Excited levels of a power-law potential, bounded by tangent power laws

In the continuum in three dimensions, H = −∇² + V(r) (ħ = 1, mass ½), with V(r) = r^(4/3). A level (n,ℓ) has n radial nodes and angular momentum ℓ. Bound (0,5), (1,4), (2,2), (4,0), (1,5), (2,8), (0,12), (8,1) and (0,20), with errors relative to each level's kinetic energy.

Bounds are rounded outwards (lower ones down, upper ones up). Errors and gaps come from the printed numbers.

Here V′ = 4r^(1/3)/3 is positive, and V″ = 4/(9r^(2/3)). If V is a convex function of h(r), each tangent c + a h lies below V and bounds every level from below, by min–max. Concavity gives upper bounds. Any contact radius t is valid. The tables round the best t, and give the tangent's a and c, the level in the potential a h, and the bound that results. Errors are measured from the middle of the node count's intervals, in the last table.

For h = −1/r, rV″ + 2V′ = 28r^(1/3)/9 is positive, so V is convex in h. Then a = 4t^(7/3)/3 and c = 7t^(4/3)/3. The Coulomb levels give E ≥ c − 0.25a²/N², with N = n + ℓ + 1. This is best where t³V′ = 4t^(10/3)/3 equals 2N².
level | N | t | a | c | level of a h | lower | error
(0,5) | 6 | 3.3 | 21.617 | 11.464 | −3.245 | 8.21 | 13%
(1,4) | 6 | 3.3 | 21.617 | 11.464 | −3.245 | 8.21 | 36%
(2,2) | 5 | 3 | 17.307 | 10.096 | −2.995 | 7.10 | 62%
(4,0) | 5 | 3 | 17.307 | 10.096 | −2.995 | 7.10 | 93%
(1,5) | 7 | 3.6 | 26.48 | 12.874 | −3.578 | 9.29 | 31%
(2,8) | 11 | 4.8 | 51.82 | 18.893 | −5.548 | 13.34 | 33%
(0,12) | 13 | 5.3 | 65.30 | 21.561 | −6.308 | 15.25 | 6.3%
(8,1) | 10 | 4.5 | 44.58 | 17.335 | −4.968 | 12.36 | 90%
(0,20) | 21 | 7 | 124.978 | 31.2445 | −8.8546 | 22.38 | 4.0%

For h = r², rV″ − V′ = −8r^(1/3)/9 is negative, so V is concave in h. Then a = 2/(3t^(2/3)) and c = t^(4/3)/3. The oscillator gives E ≤ c + M√a, with M = 4n + 2ℓ + 3. This is best where t³V′ = 4t^(10/3)/3 equals 0.5M².
level | M | t | a | c | level of a h | upper | error
(0,5) | 13 | 3.5 | 0.289199 | 1.7713 | 6.9910 | 8.763 | 2.7%
(1,4) | 15 | 3.8 | 0.27377 | 1.977 | 7.848 | 9.83 | 6.7%
(2,2) | 15 | 3.8 | 0.27377 | 1.977 | 7.848 | 9.83 | 10%
(4,0) | 19 | 4.4 | 0.248279 | 2.4033 | 9.4672 | 11.88 | 12%
(1,5) | 17 | 4.1 | 0.2602 | 2.187 | 8.672 | 10.86 | 5.9%
(2,8) | 27 | 5.4 | 0.21659 | 3.158 | 12.566 | 15.73 | 6.2%
(0,12) | 27 | 5.4 | 0.216594 | 3.1579 | 12.5657 | 15.724 | 1.3%
(8,1) | 37 | 6.5 | 0.19141 | 4.044 | 16.188 | 20.24 | 12%
(0,20) | 43 | 7.1 | 0.180469 | 4.5487 | 18.2671 | 22.816 | 0.81%

For h = r, V″ = 4/(9r^(2/3)) is positive, so V is convex in h. Then a = 4t^(1/3)/3 and c = −t^(4/3)/3. By scaling, E ≥ c + ε a^(2/3), where ε is a node-count bound for −∇² + r.
level | ε | t | a | c | level of a h | lower | error
(0,5) | 6.493 | 3.4 | 2.00493 | −1.7042 | 10.3239 | 8.619 | 1.5%
(1,4) | 6.9992 | 3.7 | 2.0622 | −1.908 | 11.340 | 9.43 | 3.8%
(2,2) | 6.8688 | 3.6 | 2.0435 | −1.839 | 11.061 | 9.22 | 5.9%
(4,0) | 7.9441 | 4.1 | 2.1340 | −2.187 | 13.168 | 10.98 | 7.5%
(1,5) | 7.6369 | 4 | 2.1165 | −2.117 | 12.589 | 10.47 | 3.3%
(2,8) | 10.382 | 5.2 | 2.3100 | −3.003 | 18.142 | 15.13 | 3.6%
(0,12) | 10.644 | 5.4 | 2.33921 | −3.1579 | 18.7565 | 15.598 | 0.72%
(8,1) | 12.399 | 6.1 | 2.4362 | −3.715 | 22.449 | 18.73 | 7.4%
(0,20) | 14.552 | 7.1 | 2.56266 | −4.5487 | 27.2511 | 22.702 | 0.44%

For h = r^(3/2), rV″ − V′/2 = −2r^(1/3)/9 is negative, so V is concave in h. Then a = 8/(9t^(1/6)) and c = t^(4/3)/9. By scaling, E ≤ c + ε a^(4/7), where ε is a node-count bound for −∇² + r^(3/2).
level | ε | t | a | c | level of a h | upper | error
(0,5) | 9.7663 | 3.5 | 0.72139 | 0.5904 | 8.1037 | 8.695 | 0.72%
(1,4) | 10.91 | 3.7 | 0.71474 | 0.6359 | 9.0049 | 9.641 | 1.8%
(2,2) | 10.797 | 3.7 | 0.71474 | 0.636 | 8.912 | 9.55 | 2.8%
(4,0) | 13.142 | 4.2 | 0.69980 | 0.753 | 10.717 | 11.47 | 3.4%
(1,5) | 12.172 | 4 | 0.70551 | 0.7055 | 9.9722 | 10.678 | 1.6%
(2,8) | 18.081 | 5.3 | 0.673186 | 1.0267 | 14.4216 | 15.449 | 1.6%
(0,12) | 18.352 | 5.4 | 0.671092 | 1.0526 | 14.6117 | 15.665 | 0.35%
(8,1) | 23.278 | 6.3 | 0.65407 | 1.293 | 18.264 | 19.56 | 3.4%
(0,20) | 27.389 | 7.1 | 0.641167 | 1.51624 | 21.24584 | 22.763 | 0.23%

A validated node count gives the true levels. They are shown with the gap between the best bounds above and the uncertified kinetic energy and mean radius:
level | E between | envelope gap | ⟨T⟩ | ⟨r⟩
(0,5) | 8.6699 and 8.6700 | 2.2% | 3.47 | 3.42
(1,4) | 9.5736 and 9.5737 | 5.5% | 3.83 | 3.64
(2,2) | 9.444 and 9.445 | 8.7% | 3.78 | 3.56
(4,0) | 11.317 and 11.318 | 11% | 4.53 | 4.05
(1,5) | 10.6115 and 10.6116 | 4.9% | 4.24 | 3.94
(2,8) | 15.3491 and 15.3492 | 5.2% | 6.14 | 5.20
(0,12) | 15.6431 and 15.6432 | 1.1% | 6.26 | 5.34
(8,1) | 19.300 and 19.301 | 11% | 7.72 | 6.04
(0,20) | 22.7422 and 22.7423 | 0.67% | 9.10 | 7.08

Of the eight steps between these levels in order of energy, the envelopes prove (0,5) < (2,2), (1,4) < (1,5), (1,5) < (4,0), (4,0) < (2,8), (2,8) < (0,12), (0,12) < (8,1) and (8,1) < (0,20). Convexity in −1/r itself (Baumgartner–Grosse–Martin) puts (1,4) above (0,5), in fact by 0.90. Concavity in r² puts (2,2) below (1,4), in fact by 0.13.